Temple's bound for an excited level of H₈⁷⁺ as a piece of the triangular lattice

Nuclei 1–8, each of charge 1, are fixed in the xy plane at (0,0), (0,2), (1,1), (2,0), (2,2), (3,1), (4,0) and (4,2), with x in units of 1.5 and y in units of 1.5√3. An electron in ℝ³, at distances r₁, …, r₈ from them, has H = −½Δ − 1/r₁ − … − 1/r₈ in atomic units. We enclose the lowest level E that transforms like x under D₂h, about the centroid, from a trial function's mean ⟨H⟩ and variance σ².

Bounds are rounded outwards (lower ones down, upper ones up), and gaps come from the printed numbers. Each basis's ⟨H⟩ and Eckart's numerator are rounded up, and ρ and Eckart's denominator down.

The point group D₂h makes the sites within {1,2,7,8}, {3,6} and {4,5} equivalent. The distances, which the sums use unrounded, are
site | to 1 | to 2 | to 3 | to 4 | to 5 | to 6 | to 7 | to 8 | others' charge/distance, summed
1 | 0 | 5.20 | 3 | 3 | 6 | 5.20 | 6 | 7.94 | 1.51
3 | 3 | 3 | 0 | 3 | 3 | 3 | 5.20 | 5.20 | 2.05
4 | 3 | 6 | 3 | 0 | 5.20 | 3 | 3 | 6 | 1.86

All trial functions below have E's symmetry. If ρ is at most the next level of that symmetry, then ⟨(H−E)(H−ρ)⟩ ≥ 0, so E ≥ ⟨H⟩ − σ²/(ρ − ⟨H⟩) once ⟨H⟩ < ρ. Birman–Schwinger with N Sturmian shells on each of the 8 sites and a bounded tail certifies these floors under the first three such levels:
N | lowest | second | third | time
2 | −5.56 | −5.56 | −4.07 | 20 ms
4 | −2.99 | −2.91 | −2.18 | 10 ms
6 | −2.53 | −2.22 | −1.63 | 30 ms
8 | −2.46 | −2.03 | −1.55 | 80 ms
12 | −2.43 | −1.96 | −1.53 | 0.5 s
15 | −2.426 | −1.943 | −1.528 | 2.5 s
So take ρ = −1.95.

As a first trial function u, add up
e^(−0.8rᵢ²) + e^(−5rᵢ²) for i = 1,2, and its negative for i = 7,8;
4e^(−0.15rᵢ²) + 10e^(−0.8rᵢ²) + 5e^(−5rᵢ²) for i = 3, and its negative for i = 6.
With T = −½Δ and V = T − H, normalized u has ⟨T⟩ = 0.766, ⟨V⟩ = 3.156, ‖Tu‖² = 1.654, 2⟨Tu,Vu⟩ = 6.918 and ⟨V²⟩ = 11.304. So ⟨H⟩ is in [−2.390, −2.389] and σ² = ‖Hu‖² − ⟨H⟩² ≈ 1.654 − 6.918 + 11.304 − 5.710, from unrounded integrals, is at most 0.330, which gives E ≥ −2.390 − 0.330/0.439 ≥ −3.15.

Now give each site Gaussians with exponents 0.015×2.5ʲ, j = 0–32 for s, 0–16 for p, 0–7 for d and 2–5 for f, and keep their combinations of that symmetry; the interval integrals take 21 s. Temple uses the Ritz vector, and Lehmann's bound is Temple's maximized over the basis, which grows in j or in angular momentum, whichever gives the smaller σ². The split is the percentage of σ² within 0.1 of a site, from 0.1 to 1, and beyond 1 (uncertified).
basis | size | ⟨H⟩ | σ² ≤ | split | Temple | Lehmann | its gap/(−E)
s, j≤4 | 10 | −2.370 | 0.412 | 39/52/9 | −3.36 | −3.12 | 31%
s, j≤7 | 16 | −2.409 | 0.231 | 83/12/5 | −2.92 | −2.80 | 16%
s, j≤11 | 24 | −2.410 | 0.0556 | 74/6/20 | −2.54 | −2.53 | 5.0%
s, j≤16 | 34 | −2.4108 | 0.0187 | 23/18/59 | −2.452 | −2.448 | 1.5%
sp, j≤16 | 102 | −2.4188 | 0.0101 | 42/12/46 | −2.441 | −2.438 | 0.79%
spd, j≤16 | 150 | −2.42100 | 0.00425 | 97/1/2 | −2.4301 | −2.4295 | 0.35%
spd, j≤21 | 160 | −2.42100 | 0.000583 | 77/8/15 | −2.4223 | −2.4221 | 0.045%
spd, j≤26 | 170 | −2.421005 | 0.000196 | 32/23/45 | −2.42143 | −2.42130 | 0.012%
spdf, j≤26 | 202 | −2.421019 | 7.04×10⁻⁵ | 67/11/22 | −2.42117 | −2.42115 | 0.0054%
spdf, j≤32 | 214 | −2.4210198 | 3.12×10⁻⁵ | 25/25/50 | −2.421087 | −2.421062 | 0.0017%
In the last row Temple's bound is 3.12×10⁻⁵/0.471 ≈ 6.6×10⁻⁵ under ⟨H⟩, and beats the Sturmian floor −2.426.

Raising the top exponent from 34925 to 3.4×10⁶ divides σ² by 7.3 and lifts Temple's bound by 0.0078, while the unrounded ⟨H⟩ moves by 4×10⁻⁹. A missing cusp costs variance in proportion to (charge × ψ)² at the site. The best ψ has |ψ| = 0.083 at {1,2,7,8}, |ψ| = 0.45 at {3,6} and |ψ| < 0.0001 at {4,5}, which, counting every site, predicts shares of 6%, 94% and <1%; within 0.1 of the sites, the row spd, j≤16 has 6%, 94% and <1%.

Leaving out some of the 214 functions moves the two unrounded bounds as follows:
left out | ⟨H⟩ rises by | Lehmann falls by
j>11 | 4.3×10⁻⁶ | 0.072
exponents up to 0.0375 | 1.3×10⁻⁷ | 8.5×10⁻⁷
p | 0.00061 | 0.0040
d | 0.0014 | 0.0062
f | 1.4×10⁻⁵ | 0.00015
those on {1,2,7,8} | 0.0053 | 0.0037
those on {3,6} | 0.093 | 0.057
those on {4,5} | 0.00025 | 0.0018

The second level's floor from N = 4, −2.91, is under E itself and can't serve as ρ. With ρ = −2.22 from N = 6, Temple's last gap would be 0.00016 in place of 6.6×10⁻⁵. Lehmann's method with two levels under ρ = −1.53 gives E ≥ −2.421042. Its floor for the second level of this symmetry, with the second Ritz value, puts that level in [−1.932393, −1.932341], which is [0.488626, 0.488701] above E. By Eckart's inequality, at most (⟨H⟩ − E)/(ρ − E) ≤ 2.3×10⁻⁵/0.471 ≤ 4.9×10⁻⁵ of the last Ritz vector's squared norm lies outside the true state. Altogether −2.421042 ≤ E ≤ −2.4210198.